A one-dimensional cluster A₃B₃ with contact forces

The real line holds three bosons A of mass 3 and three bosons B of mass 5. H = Σpᵢ²/2mᵢ + Σgᵢⱼδ(xᵢ − xⱼ) over 15 pairs (ħ = 1), where g(AA) = −1, g(AB) = −2 and g(BB) = −1. Is A₃B₃ stable, and where is the bottom E of its spectrum?

Decimal bounds, including those on the margin of stability, are rounded outwards (lower ones down, upper ones up). Percentages come from the printed bounds.

A pair of reduced mass μ has the cusp exp(−κ|x|), with κ = −μg: κ(AA) = 1 × 3/2 = 3/2, κ(AB) = 2 × 15/8 = 15/4 and κ(BB) = 1 × 5/2 = 5/2. So A₂ is bound at −½ × 3/2 × 1 = −3/4, AB is bound at −½ × 15/4 × 2 = −15/4 and B₂ is bound at −½ × 5/2 × 1 = −5/4.

Hall–Post: the internal kinetic energy is the sum of the pairs' relative ones with weights (mᵢ + mⱼ)/24, and each weight divides that pair's energy. That gives E ≥ −3 × (3/4)/(1/4) − 9 × (15/4)/(1/3) − 3 × (5/4)/(5/12) = −477/4 = −119.2500.

Barta: E is at least the least Hψ/ψ of any positive ψ. The product ψ of the 15 cusps cancels every δ, and decays in each gap at the rate a = Σκ of the pairs spanning it. With vᵢ = −∂ᵢ ln ψ/mᵢ, the ten orderings up to reflection have
ordering | a | v | Hψ/ψ = −Σ½mv² | probability
AAABBB | 57/4, 51/2, 135/4, 55/2, 65/4 | −19/4, −15/4, −11/4, 5/4, 9/4, 13/4 | −437/4 | 0.0674
AABABB | 57/4, 51/2, 107/4, 55/2, 65/4 | −19/4, −15/4, −1/4, −1/4, 9/4, 13/4 | −377/4 | 0.0850
AABBAB | 57/4, 51/2, 107/4, 23, 65/4 | −19/4, −15/4, −1/4, 3/4, 9/4, 13/4 | −181/2 | 0.1017
AABBBA | 57/4, 51/2, 107/4, 23, 57/4 | −19/4, −15/4, −1/4, 3/4, 7/4, 19/4 | −98 | 0.1160
ABAABB | 57/4, 23, 107/4, 55/2, 65/4 | −19/4, −7/4, −5/4, −1/4, 9/4, 13/4 | −83 | 0.0943
ABABAB | 57/4, 23, 107/4, 23, 65/4 | −19/4, −7/4, −5/4, 3/4, 9/4, 13/4 | −317/4 | 0.1127
ABABBA | 57/4, 23, 107/4, 23, 57/4 | −19/4, −7/4, −5/4, 3/4, 7/4, 19/4 | −347/4 | 0.1286
ABBAAB | 57/4, 23, 107/4, 23, 65/4 | −19/4, −7/4, −3/4, 5/4, 9/4, 13/4 | −317/4 | 0.1127
BAAABB | 65/4, 23, 107/4, 55/2, 65/4 | −13/4, −9/4, −5/4, −1/4, 9/4, 13/4 | −151/2 | 0.0827
BAABAB | 65/4, 23, 107/4, 23, 65/4 | −13/4, −9/4, −5/4, 3/4, 9/4, 13/4 | −287/4 | 0.0989
The least value, in AAABBB, proves E ≥ −437/4 = −109.2500. The probabilities go as 1/Πa, and averaging with their unrounded values gives E ≤ −86.1325.

The v need not be a gradient. Squaring ∂ᵢ + mᵢvᵢ proves E ≥ −max Σ½mv² whenever the separation speeds of two neighbours, before and after their exchange, add up to at least −2g: 2 for AA, 4 for AB and 2 for BB. The optimum rounds to this, with v reversed and negated in mirror images.
ordering | v | Σ½mv²
AAABBB | −4.31, −3.31, −2.31, 0.98, 1.98, 2.98 | 86.70545
AABABB | −4.46, −3.46, −0.67, 0.04, 2.21, 3.21 | 86.88995
AABBAB | −4.47, −3.47, −0.52, 0.48, 2.31, 3.43 | 86.7011
AABBBA | −4.45, −3.45, −0.33, 0.67, 1.67, 4.55 | 86.978
ABAABB | −4.61, −2.24, −1.03, −0.03, 2.32, 3.32 | 87.02685
ABABAB | −4.65, −2.17, −1.12, 0.67, 2.32, 3.56 | 86.96745
ABABBA | −4.62, −2.02, −1.14, 0.86, 1.86, 4.62 | 86.6816
ABBAAB | −4.61, −1.98, −0.98, 1.23, 2.23, 3.63 | 86.7511
BAAABB | −3.75, −2.12, −1.12, −0.12, 2.39, 3.39 | 86.81155
BAABAB | −3.74, −2.22, −1.22, 0.78, 2.27, 3.64 | 86.96855
In AABBBA, for instance, AA has 2 × 1 = 2, AB has 3.12 + 0.88 = 4 with ABABBA, BB has 2 × 1 = 2 and BA has 2.88 + 1.12 = 4 with AABBAB. Hence E ≥ −87.02685.

For an upper bound, let the rate in a gap depend freely on the two groups that it separates: a = 13.8 for A–A₂B₃, 17.1 for B–A₃B₂, 24.4 for A₂–AB₃, 23.7 for AB–A₂B₂, 27.7 for B₂–A₃B, 31.8 for A₃–B₃ and 27.2 for A₂B–AB₂.
ordering | probability | v | Σ½mv² | contacts Σga
AAABBB | 0.0764 | −4.6, −53/15, −37/15, 0.82, 2.12, 3.42 | 101.8 | −13.8 − 24.4 − 63.6 − 27.7 − 17.1 = −146.6
AABABB | 0.0893 | −4.6, −53/15, −0.56, −1/6, 2.12, 3.42 | 91.77 | −13.8 − 48.8 − 54.4 − 55.4 − 17.1 = −189.5
AABBAB | 0.1043 | −4.6, −53/15, −0.56, 0.7, 2.2, 3.42 | 88.98 | −13.8 − 48.8 − 27.2 − 47.4 − 34.2 = −171.4
AABBBA | 0.1293 | −4.6, −53/15, −0.56, 0.7, 1.98, 4.6 | 94.02 | −13.8 − 48.8 − 27.2 − 23.7 − 27.6 = −141.1
ABAABB | 0.0919 | −4.6, −1.98, −7/6, −1/6, 2.12, 3.42 | 84.10 | −27.6 − 47.4 − 27.2 − 55.4 − 17.1 = −174.7
ABABAB | 0.1074 | −4.6, −1.98, −7/6, 0.7, 2.2, 3.42 | 81.31 | −27.6 − 47.4 − 54.4 − 47.4 − 34.2 = −211
ABABBA | 0.1331 | −4.6, −1.98, −7/6, 0.7, 1.98, 4.6 | 86.35 | −27.6 − 47.4 − 54.4 − 23.7 − 27.6 = −180.7
ABBAAB | 0.1074 | −4.6, −1.98, −0.7, 7/6, 2.2, 3.42 | 81.31 | −27.6 − 23.7 − 54.4 − 23.7 − 34.2 = −163.6
BAAABB | 0.0742 | −3.42, −2.2, −7/6, −1/6, 2.12, 3.42 | 79.06 | −34.2 − 23.7 − 27.2 − 55.4 − 17.1 = −157.6
BAABAB | 0.0867 | −3.42, −2.2, −7/6, 0.7, 2.2, 3.42 | 76.27 | −34.2 − 23.7 − 54.4 − 47.4 − 34.2 = −193.9
The unrounded entries give E ≤ −86.5182, and sums of 3, 8 and 24 such functions, which lack in–out correlation between identical particles, give −86.5602, −86.5874 and −86.6039 (1.1 s).

Against E ≤ −86.6039, relative gaps are 38% for Hall–Post, 26% for Barta and 0.28% for the unrounded v, whose bound is −86.8447 (40 ms). Uncertified, the optimum's multipliers (and the trial state) give probability 0.133 (0.134) to ABABBA, 0.135 (0.129) to AABBBA and 0.102 (0.107) to ABBAAB, the trial state's three likeliest orderings, while ⟨δ⟩ is 6.10 (6.09) for AA, 7.39 (7.34) for AB and 7.46 (7.60) for BB.

The same bound on the fragments gives thresholds of at least −51.6177 for A + A₂B₃, at least −48.1157 for B + A₃B₂, at least −30.6933 for AB + A₂B₂, at least −25.2139 for A₂ + AB₃, at least −21.8170 for A₂B + AB₂, at least −21.6525 for B₂ + A₃B and −8 for A₃ + B₃. So A₃B₃ is stable, by at least 34.9862, or about 40% of |E|.